A one-dimensional mixture of one Bose gas and three Fermi gases with contact repulsion

Spinless particles fill an infinite line, with ħ = 1, total density 1 and pair potentials λc δ(x − x′). We bound the ground-state energy per particle, E, at λ = 0.05, 0.2, 0.5 and 2.

Species | Density | Mass | c with A | c with B | c with C | c with D
A (boson) | 0.1 | 1 | 3 | 1 | 1 | 1
B (fermion) | 0.4 | 1 | 1 | – | 3 | 0
C (fermion) | 0.1 | 1 | 1 | 3 | – | 3
D (fermion) | 0.4 | 1 | 1 | 0 | 3 | –

Bounds on E and e(γ) are rounded outwards (lower ones down, upper ones up). Gaps come from the printed numbers.

A Lieb–Liniger gas of density n, inverse mass μ and coupling g has the energy density μn³e(γ)/2, with γ = g/(μn). Here e rises from γ at weak coupling to π²/3, and is enclosed from its integral equation, at the unrounded γ. The lowest state of any symmetry is bosonic, so this is a lower bound for any set of species that share μ and g. Split H into such pieces, where the μ's of those that hold a species add to at most its 1/mass, and the g's of those that hold a pair to at most its λc. The pieces' energies add to a lower bound. Like fermions never meet, so their coupling counts as ∞.

λ | Piece | n | μ | g | γ | e(γ) ≥ | Energy
0.05 | ABC | 0.6 | 0.016 | 0.05 | 5.21 | 1.802 | 0.00311
0.05 | AD | 0.5 | 0.0095 | 0.05 | 10.5 | 2.346 | 0.00139
0.05 | BC | 0.5 | 0.018 | 0.1 | 11.1 | 2.383 | 0.00268
0.05 | CD | 0.5 | 0.027 | 0.15 | 11.1 | 2.383 | 0.00402
0.05 | A | 0.1 | 0.9745 | 0.05 | 0.513 | 0.3739 | 0.00018
0.05 | B | 0.4 | 0.966 | ∞ | ∞ | 3.289 | 0.10167
0.05 | C | 0.1 | 0.939 | ∞ | ∞ | 3.289 | 0.00154
0.05 | D | 0.4 | 0.9635 | ∞ | ∞ | 3.289 | 0.10141
So E ≥ 0.2160.
0.2 | ABC | 0.6 | 0.063 | 0.2 | 5.29 | 1.815 | 0.0123
0.2 | AD | 0.5 | 0.036 | 0.2 | 11.1 | 2.383 | 0.0054
0.2 | BC | 0.5 | 0.071 | 0.4 | 11.3 | 2.393 | 0.0106
0.2 | CD | 0.5 | 0.11 | 0.6 | 10.9 | 2.371 | 0.0163
0.2 | A | 0.1 | 0.901 | 0.2 | 2.22 | 1.124 | 0.0005
0.2 | B | 0.4 | 0.866 | ∞ | ∞ | 3.289 | 0.0911
0.2 | C | 0.1 | 0.756 | ∞ | ∞ | 3.289 | 0.0012
0.2 | D | 0.4 | 0.854 | ∞ | ∞ | 3.289 | 0.0899
So E ≥ 0.227.
0.5 | ABC | 0.6 | 0.16 | 0.5 | 5.21 | 1.802 | 0.0311
0.5 | AD | 0.5 | 0.089 | 0.5 | 11.2 | 2.391 | 0.0133
0.5 | BC | 0.5 | 0.18 | 1 | 11.1 | 2.383 | 0.0268
0.5 | CD | 0.5 | 0.27 | 1.5 | 11.1 | 2.383 | 0.0402
0.5 | A | 0.1 | 0.751 | 0.5 | 6.66 | 2.002 | 0.0008
0.5 | B | 0.4 | 0.66 | ∞ | ∞ | 3.289 | 0.0695
0.5 | C | 0.1 | 0.39 | ∞ | ∞ | 3.289 | 0.0006
0.5 | D | 0.4 | 0.641 | ∞ | ∞ | 3.289 | 0.0675
So E ≥ 0.249.
2 | ABC | 0.6 | 0.36 | 2 | 9.26 | 2.2555 | 0.0877
2 | AD | 0.5 | 0.36 | 2 | 11.1 | 2.3836 | 0.0536
2 | BC | 0.5 | 0.25 | 4 | 32.0 | 2.9157 | 0.0456
2 | CD | 0.5 | 0.382 | 6 | 31.4 | 2.9094 | 0.0695
2 | A | 0.1 | 0.28 | 2 | 71.4 | 3.1132 | 0.0004
2 | B | 0.4 | 0.39 | ∞ | ∞ | 3.2898 | 0.0411
2 | C | 0.1 | 0.008 | ∞ | ∞ | 3.2898 | 0.00001
2 | D | 0.4 | 0.258 | ∞ | ∞ | 3.2898 | 0.0272
So E ≥ 0.325.

From above, a group of species shares one Lieb–Liniger wavefunction, with μ averaged over its particles and g over its pairs. Groups that overlap are independent, and add the mean field λc n n′ for each two of their species. Separate domains divide the line; n is then the density inside one, and its energy is weighted by its share.

λ | Group | Domain (share) | n | μ | g | γ | e(γ) ≤ | Energy
0.05 | A | 1 (1) | 0.1 | 1 | 0.15 | 1.50 | 0.8624 | 0.00043
0.05 | B | 1 (1) | 0.4 | 1 | ∞ | ∞ | 3.290 | 0.10528
0.05 | C | 1 (1) | 0.1 | 1 | ∞ | ∞ | 3.290 | 0.00165
0.05 | D | 1 (1) | 0.4 | 1 | ∞ | ∞ | 3.290 | 0.10528
Mean field adds 0.01650, so E ≤ 0.2292.
0.2 | A | 1 (1) | 0.1 | 1 | 0.6 | 6.00 | 1.919 | 0.0010
0.2 | B | 1 (1) | 0.4 | 1 | ∞ | ∞ | 3.290 | 0.1053
0.2 | C | 1 (1) | 0.1 | 1 | ∞ | ∞ | 3.290 | 0.0016
0.2 | D | 1 (1) | 0.4 | 1 | ∞ | ∞ | 3.290 | 0.1053
Mean field adds 0.0660, so E ≤ 0.280.
0.5 | A | 1 (1) | 0.1 | 1 | 1.5 | 15.0 | 2.572 | 0.0013
0.5 | B | 1 (1) | 0.4 | 1 | ∞ | ∞ | 3.290 | 0.1053
0.5 | C | 1 (1) | 0.1 | 1 | ∞ | ∞ | 3.290 | 0.0016
0.5 | D | 1 (1) | 0.4 | 1 | ∞ | ∞ | 3.290 | 0.1053
Mean field adds 0.1650, so E ≤ 0.379.
2 | A | 1 (0.22) | 5/11 | 1 | 6 | 13.2 | 2.496 | 0.0258
2 | C | 1 (0.22) | 5/11 | 1 | ∞ | ∞ | 3.290 | 0.0340
2 | B | 2 (0.78) | 20/39 | 1 | ∞ | ∞ | 3.290 | 0.1730
2 | D | 2 (0.78) | 20/39 | 1 | ∞ | ∞ | 3.290 | 0.1730
Mean field adds 0.0909, so E ≤ 0.497.

Method | λ = 0.05 | λ = 0.2 | λ = 0.5 | λ = 2
E ≥, pieces of one species (0.03 s per λ) | 0.2126 | 0.213 | 0.213 | 0.213
E ≥, pieces of up to two species (0.08 s) | 0.2155 | 0.225 | 0.245 | 0.312
E ≥, pieces of up to three species (0.1 s) | 0.2160 | 0.227 | 0.249 | 0.325
E ≥, pieces of up to four species (0.1 s) | 0.2160 | 0.227 | 0.249 | 0.325
E ≤, all independent | 0.2292 | 0.280 | 0.379 | 0.874
E ≤, one group | 1.6450 | 1.645 | 1.645 | 1.645
E ≤, all apart | 1.2840 | 1.358 | 1.432 | 1.553
E ≤, best grouping | 0.2292 | 0.280 | 0.379 | 0.497
best gap/upper bound | 5.8% | 19% | 34% | 35%